A ladder of bounds on the lowest ¹Σ⁺, ³Σ⁺ and ³Π levels of FH⁸⁺ at R = 0.4 bohr

Two electrons move in the continuum around fixed nuclei: F and H are a distance R apart, where R = 0.4. In atomic units Ĥ = h₁ + h₂ + 1/r₁₂, with h = −∇²/2 − 9/r_F − 1/r_H. Energies omit the nuclear repulsion, 9/0.4 = 22.5. The point group is C∞v, of whose rotations about the z axis only multiples of 45° are used to sort the states. In each of the sectors ¹Σ⁺ (totally symmetric), ³Σ⁺ and ³Π (transforming like x), the levels are E₀ ≤ E₁ ≤ …, with each multiplet counted once. Enclose E₀.

Bounds are rounded outwards (lower ones and ρ down, upper ones up). Percentage gaps come from the printed numbers.

The simplest bound unites the centres. With the hydrogen-like g_A = −∇²/2 − 10/r_A, h = (9/10)g_F + (1/10)g_H, so dropping the repulsion and filling each g's shells gives at least −100 for singlets (1s²) and −62.5 for triplets (1s 2s). The states of h below −4.5 are counted by the eigenvalues above 1 of its Birman–Schwinger kernel. Expanding that in 1300 Sturmians, with a bound on the rest, shows that eigenvalue number 15 is at most 0.844, so there are only 14: 6×σ + 3×π + δ. Gaussian orbitals |i⟩ approximate those, and 5×σ + 3×π + δ more, marked °, allow for correlation. Bounds on their residuals prove h ≥ Σ eᵢ|i⟩⟨i| − 4.5(1 − P), where P projects on all 27. These are the main ones used below, with their radius about the centre of charge, their mean inverse distance from each kind of centre (which shows where they sit) and their e:

orbital | √⟨r²⟩ | ⟨1/r_F⟩ | ⟨1/r_H⟩ | e
1σ | 0.196 | 9.00 | 2.52 | −43.009
2σ | 0.558 | 2.48 | 3.17 | −13.041
1π | 0.578 | 2.35 | 1.78 | −11.859
3σ | 0.687 | 2.32 | 1.31 | −11.415
4σ | 1.1 | 1.15 | 1.26 | −5.679
5σ | 1.3 | 1.10 | 1.25 | −5.678
2π | 1.1 | 1.12 | 1.15 | −5.585
3π | 1.4 | 1.07 | 0.90 | −5.367
4π° | 1.1 | 1.84 | 1.37 | −1.533

¹Σ⁺ has 11·12/2 (σ⊗σ) + 6·7/2 (π⊗π) + 2·3/2 (δ⊗δ) = 90 configurations. ³Σ⁺ has 11·10/2 (σ⊗σ) + 6·5/2 (π⊗π) + 2·1/2 (δ⊗δ) = 71 configurations. ³Π has 11·6 (σ⊗π) + 6·2 (π⊗δ) = 78 configurations. Without repulsion a configuration has its bare energy, the sum of its e. A state with an electron outside P is only known to lie above −43.009 − 4.5 = −47.509, a ceiling on every bound from these orbitals. Bazley's projection restores part of the repulsion: by Cauchy–Schwarz, 1/r₁₂ is at least the operator that is (Q r₁₂ Q)⁻¹ on a set Q of configurations and 0 elsewhere, so that replacement lowers every level.

Alone in Q, a configuration is lifted by 1/⟨r₁₂⟩, which is less than its true ⟨1/r₁₂⟩, while the others stay at their bare energies. The lowest few are:

sector | configuration | bare | ⟨r₁₂⟩ | bare + 1/⟨r₁₂⟩ | ⟨1/r₁₂⟩
¹Σ⁺ | (1σ)² | −43.009 − 43.009 = −86.018 | 0.2429 | −81.90 | 5.63
¹Σ⁺ | 1σ 2σ | −43.009 − 13.041 = −56.050 | 0.5418 | −54.20 | 2.51
¹Σ⁺ | 1σ 3σ | −43.009 − 11.415 = −54.424 | 0.6369 | −52.85 | 2.21
¹Σ⁺ | 1σ 4σ | −43.009 − 5.679 = −48.688 | 1.056 | −47.74 | 1.16
³Σ⁺ | 1σ 2σ | −43.009 − 13.041 = −56.050 | 0.5725 | −54.30 | 2.09
³Σ⁺ | 1σ 3σ | −43.009 − 11.415 = −54.424 | 0.6524 | −52.89 | 1.82
³Σ⁺ | 1σ 4σ | −43.009 − 5.679 = −48.688 | 1.057 | −47.74 | 1.13
³Σ⁺ | 1σ 5σ | −43.009 − 5.678 = −48.687 | 1.269 | −47.90 | 1.00
³Π | 1σ 1π | −43.009 − 11.859 = −54.868 | 0.5731 | −53.12 | 2.11
³Π | 1σ 2π | −43.009 − 5.585 = −48.594 | 1.077 | −47.67 | 1.10
³Π | 1σ 3π | −43.009 − 5.367 = −48.376 | 1.294 | −47.60 | 1.00
³Π | 1σ 4π° | −43.009 − 1.533 = −44.542 | 0.9323 | −43.47 | 1.69

With Q made of all configurations of the lowest orbitals (8.8 s in all), each sector's first two levels are bounded as follows:

orbitals | size of Q in ¹Σ⁺ | E₀ ≥ | E₁ ≥ | size of Q in ³Σ⁺ | E₀ ≥ | E₁ ≥ | size of Q in ³Π | E₀ ≥ | E₁ ≥
1 | 1 | −81.901 | −56.050 | 0 | −56.050 | −54.424 | 0 | −54.868 | −48.594
2 | 3 | −81.848 | −54.424 | 1 | −54.424 | −54.304 | 0 | −54.868 | −48.594
4 | 4 | −81.838 | −54.424 | 1 | −54.424 | −54.304 | 2 | −53.120 | −48.594
5 | 7 | −81.751 | −54.169 | 3 | −54.294 | −52.873 | 3 | −53.111 | −48.594
7 | 16 | −81.737 | −54.090 | 10 | −54.237 | −52.869 | 5 | −53.110 | −48.594
14 | 28 | −81.711 | −54.086 | 18 | −54.233 | −52.815 | 21 | −53.041 | −47.665
19 | 56 | −81.539 | −53.927 | 42 | −54.131 | −52.713 | 40 | −52.934 | −47.646
27 | 90 | −80.920 | −53.754 | 71 | −54.048 | −52.650 | 78 | −52.847 | −47.569

For a normalized ψ of K symmetrized correlated Gaussians, λ = ⟨Ĥ⟩ is an upper bound and r = (Ĥ − λ)ψ is the residual. If λ < ρ ≤ E₁, then (Ĥ − E₀)(Ĥ − ρ) ≥ 0, which gives Temple's E₀ ≥ λ − ‖r‖²/(ρ − λ). Even with half its kinetic energy, h is certified to stay above −85. So with T the electrons' kinetic energy and any s > 0, Ĥ + c ≥ (T + s)/2 for c = 170 + s/2. Dividing the product by Ĥ + c discounts the residual's short wavelengths, and gives the weighted bound E₀ ≥ λ − μ(ρ + c)/(ρ − λ) for a certified μ ≥ 2⟨r|(T + s)⁻¹|r⟩. Both norms are rounded up far enough to cover the rounding of λ.

¹Σ⁺ has ρ = −53.76, s = 50 and c = 195:

K | λ | ‖r‖² | μ | Temple's bound | weighted bound | seconds
2 | −78.833 | 3310 | 3.65 | −210.9 | −99.395 | 0.1
4 | −80.137 | 2240 | 0.926 | −165.1 | −85.096 | 0.2
8 | −80.506 | 734 | 0.0817 | −108.0 | −80.938 | 0.4
16 | −80.5378 | 460 | 0.0116 | −97.8 | −80.5990 | 0.6
32 | −80.54195 | 130 | 0.000886 | −85.40 | −80.54663 | 1.3
64 | −80.542248 | 51.0 | 4.37×10⁻⁵ | −82.45 | −80.542479 | 3.3
128 | −80.5422623 | 31.8 | 4.58×10⁻⁶ | −81.73 | −80.5422865 | 9.9

In the last row ρ − λ = 26.7822623, so the weighted bound subtracts 4.58×10⁻⁶·141.24/26.7822623 ≤ 0.0000242.

³Σ⁺ has ρ = −52.65, s = 50 and c = 195:

K | λ | ‖r‖² | μ | Temple's bound | weighted bound | seconds
4 | −53.140 | 1430 | 0.807 | −2971.6 | −287.582 | 0.1
8 | −53.767 | 928 | 0.370 | −884.6 | −100.920 | 0.3
16 | −53.980 | 531 | 0.0963 | −453.3 | −64.287 | 0.6
32 | −54.022 | 250 | 0.0121 | −236.3 | −55.278 | 1.3
64 | −54.0272 | 92.8 | 0.000836 | −121.5 | −54.1137 | 3.5
128 | −54.0275 | 40.7 | 0.000118 | −83.6 | −54.0397 | 11
256 | −54.02757 | 26.9 | 3.65×10⁻⁵ | −73.6 | −54.03135 | 35

In the last row ρ − λ = 1.37757, so the weighted bound subtracts 3.65×10⁻⁵·142.35/1.37757 ≤ 0.00378.

³Π has ρ = −47.57, s = 50 and c = 195 (its Gaussians also reach ³Φ, which Bazley's bound puts above −47.509):

K | λ | ‖r‖² | μ | Temple's bound | weighted bound | seconds
2 | −51.086 | 1850 | 2.72 | −577.3 | −165.139 | 0.1
4 | −52.395 | 1340 | 0.785 | −330.2 | −76.382 | 0.2
8 | −52.766 | 723 | 0.130 | −192.0 | −56.455 | 0.4
16 | −52.818 | 223 | 0.0128 | −95.4 | −53.178 | 1
32 | −52.8246 | 97.9 | 0.00140 | −71.5 | −52.8639 | 2.3
64 | −52.82525 | 54.1 | 0.000227 | −63.2 | −52.83162 | 5.2
128 | −52.82531 | 32.3 | 7.49×10⁻⁵ | −58.98 | −52.82742 | 14

In the last row ρ − λ = 5.25531, so the weighted bound subtracts 7.49×10⁻⁵·147.43/5.25531 ≤ 0.00211.

Here are the lower bounds together. In brackets is each one's gap to the best upper bound, relative to the ionization energy (the ion's ground energy, from a separate trial function, less this level's upper bound: −43.006 + 80.542 = 37.536 for ¹Σ⁺, −43.006 + 54.027 = 11.021 for ³Σ⁺, −43.006 + 52.825 = 9.819 for ³Π).

method | ¹Σ⁺ | ³Σ⁺ | ³Π
united centres | −100 (52%) | −62.5 (77%) | −62.5 (99%)
bare | −86.018 (15%) | −56.050 (18%) | −54.868 (21%)
Bazley, one configuration | −81.901 (3.6%) | −54.424 (3.6%) | −53.124 (3.0%)
Bazley, 27 orbitals | −80.920 (1.0%) | −54.048 (0.19%) | −52.847 (0.22%)
Temple | −81.73 (3.2%) | −73.6 (178%) | −58.98 (63%)
weighted | −80.5422865 (0.000064%) | −54.03135 (0.034%) | −52.82742 (0.021%)
E₀ ∈ | [−80.5422865, −80.5422623] | [−54.03135, −54.02757] | [−52.82742, −52.82531]

³Σ⁺ − ¹Σ⁺ is in [26.5109123, 26.5147165], and the first row whose bound on ³Σ⁺ proves that order is "united centres". ³Π − ¹Σ⁺ is in [27.7148423, 27.7169765], and the first row whose bound on ³Π proves that order is "united centres". Adding 22.5 for the centres puts ¹Σ⁺ above −58.043, at least 17.429 above separated ground-state F⁷⁺ + H⁺ (at most −(9 − 5/16)² ≤ −75.472, by a screened 1s² trial function). Adding 22.5 for the centres puts ³Σ⁺ above −31.532, at least 9.468 above separated ground-state F⁸⁺ + H (−81/2 − 1/2 = −41). The lowest triplet is ³Σ⁺, as the same methods give ³Π ≥ −52.82742 and at least −47.509 in every other sector. The last trial functions have these means, which are not bounds (Σ runs over the electrons, and equivalent centres are averaged):

state | kinetic energy | r₁₂ | 1/r₁₂ | Σ1/r_F | Σ1/r_H
¹Σ⁺ | 75.594 | 0.256 | 5.315 | 17.378 | 5.047
³Σ⁺ | 51.260 | 0.613 | 1.949 | 11.300 | 5.535
³Π | 49.657 | 0.615 | 1.970 | 11.136 | 4.226